The order of the low levels of two electrons on three charges 3/4 (isosceles triangle with apex angle 120°, R = 4 bohr)

Two electrons move in the continuum around fixed point charges: X(1) and X(3) are each a distance R from X(2), at an angle of 120°, where R = 4. In atomic units Ĥ = h₁ + h₂ + 1/r₁₂, with h = −∇²/2 − (3/4)/r_X(1) − (3/4)/r_X(2) − (3/4)/r_X(3). Energies omit the Coulomb energy among the centres, 2·(9/16)/4 + (9/16)/6.928 ≈ 0.362. The point group is C2v, with X(1) at (0, 3.46, −0.67), X(2) at (0, 0, 1.33) and X(3) at (0, −3.46, −0.67). Levels are numbered 1¹A₁, 2¹A₁, … in each sector. How much of their order can be proved?

Bounds are rounded outwards (lower ones down, upper ones up). Gaps come from the printed numbers.

The states of h below −0.125 are counted by the eigenvalues above 1 of its Birman–Schwinger kernel. Expanding that in 1518 Sturmians, with a bound on the rest, shows that eigenvalue number 29 is at most 0.977, so there are only 28: 12×a₁ + 7×b₂ + 6×b₁ + 3×a₂. Gaussian orbitals |i⟩ approximate those, and 3×b₁ + 3×b₂ + 5×a₁ + a₂ more allow for correlation. Bounds on their residuals prove h ≥ Σ eᵢ|i⟩⟨i| − 0.125(1 − P), where P projects on all 40. These are the main ones used below, with their radius about the centre of charge, their mean inverse distance from each kind of centre (which shows where they sit) and their e:

orbital | √⟨r²⟩ | ⟨1/r_X(1)⟩ | ⟨1/r_X(2)⟩ | e
1a₁ | 2.69 | 0.32 | 0.64 | −0.6837
1b₂ | 3.87 | 0.47 | 0.27 | −0.5701
2a₁ | 3.78 | 0.41 | 0.46 | −0.5045
1b₁ | 4.34 | 0.22 | 0.28 | −0.3566
3a₁ | 4.5 | 0.25 | 0.27 | −0.3435

Without repulsion a configuration has its bare energy, the sum of its e. A state with an electron outside P is only known to lie above −0.6837 − 0.125 = −0.8087, a ceiling on every bound from these orbitals. Bazley's projection restores part of the repulsion: by Cauchy–Schwarz, 1/r₁₂ is at least the operator that is (Q r₁₂ Q)⁻¹ on a set Q of configurations and 0 elsewhere, so that replacement lowers every level. Here Q holds all 1600 products, and the true Ĥ in the same space gives upper bounds (25 s). Each gap is relative to the level's distance below the one-electron ion at −0.683.

level | leading configuration (uncertified) | its bare energy | lower | upper | gap
1¹A₁ | (1a₁)² 65% | −0.6837 − 0.6837 = −1.3674 | −1.080 | −1.075 | 1.3%
1³B₂ | 1a₁ 1b₂ 92% | −0.6837 − 0.5701 = −1.2538 | −1.056 | −1.053 | 0.81%
1¹B₂ | 1a₁ 1b₂ 81% | −0.6837 − 0.5701 = −1.2538 | −0.977 | −0.971 | 2.1%
1³A₁ | 1a₁ 2a₁ 95% | −0.6837 − 0.5045 = −1.1882 | −0.963 | −0.959 | 1.4%
2¹A₁ | (1b₂)² 39% | −0.5701 − 0.5701 = −1.1402 | −0.935 | −0.929 | 2.4%
2³B₂ | 1b₂ 2a₁ 90% | −0.5701 − 0.5045 = −1.0746 | −0.888 | −0.885 | 1.5%
1³B₁ | 1a₁ 1b₁ 84% | −0.6837 − 0.3566 = −1.0403 | −0.838 | −0.835 | 2.0%
3¹A₁ | 1a₁ 3a₁ 33% | −0.6837 − 0.3435 = −1.0272 | −0.830 | −0.824 | 4.3%
2³A₁ | 1a₁ 3a₁ 81% | −0.6837 − 0.3435 = −1.0272 | −0.829 | −0.826 | 2.1%
1¹B₁ | 1a₁ 1b₁ 69% | −0.6837 − 0.3566 = −1.0403 | −0.821 | −0.818 | 2.2%

The same calculation puts every other level at −0.809 or above, so exactly 5·1 + 5·3 = 20 states lie lower, counting each level's spin and spatial degeneracy. The proved order is 1¹A₁ < 1³B₂ < 1¹B₂ < 1³A₁ < 2¹A₁ < 2³B₂ < 1³B₁ < {3¹A₁, 2³A₁} < 1¹B₁, with overlapping enclosures in braces.

Separate Temple–Lehmann bounds with correlated Gaussians narrow 1¹A₁ to [−1.07637005, −1.07636451], 1³B₂ to [−1.05411153, −1.05410836], 1¹B₂ to [−0.97252487, −0.97251832] and 2¹A₁ to [−0.930106, −0.930065].

Where one configuration makes up at least half of both a triplet and a singlet of the same symmetry, the best of these enclosures test Hund's rule. The means are those of the pure configuration in each spin:

configuration | levels | ⟨r₁₂⟩ | ⟨1/r₁₂⟩ | singlet − triplet | lower level
1a₁ 1b₂ | 1³B₂, 1¹B₂ | 5.18, 3.63 | 0.219, 0.359 | [0.08158349, 0.08159321] | triplet
1a₁ 1b₁ | 1³B₁, 1¹B₁ | 4.98, 4.43 | 0.234, 0.290 | [0.014, 0.020] | triplet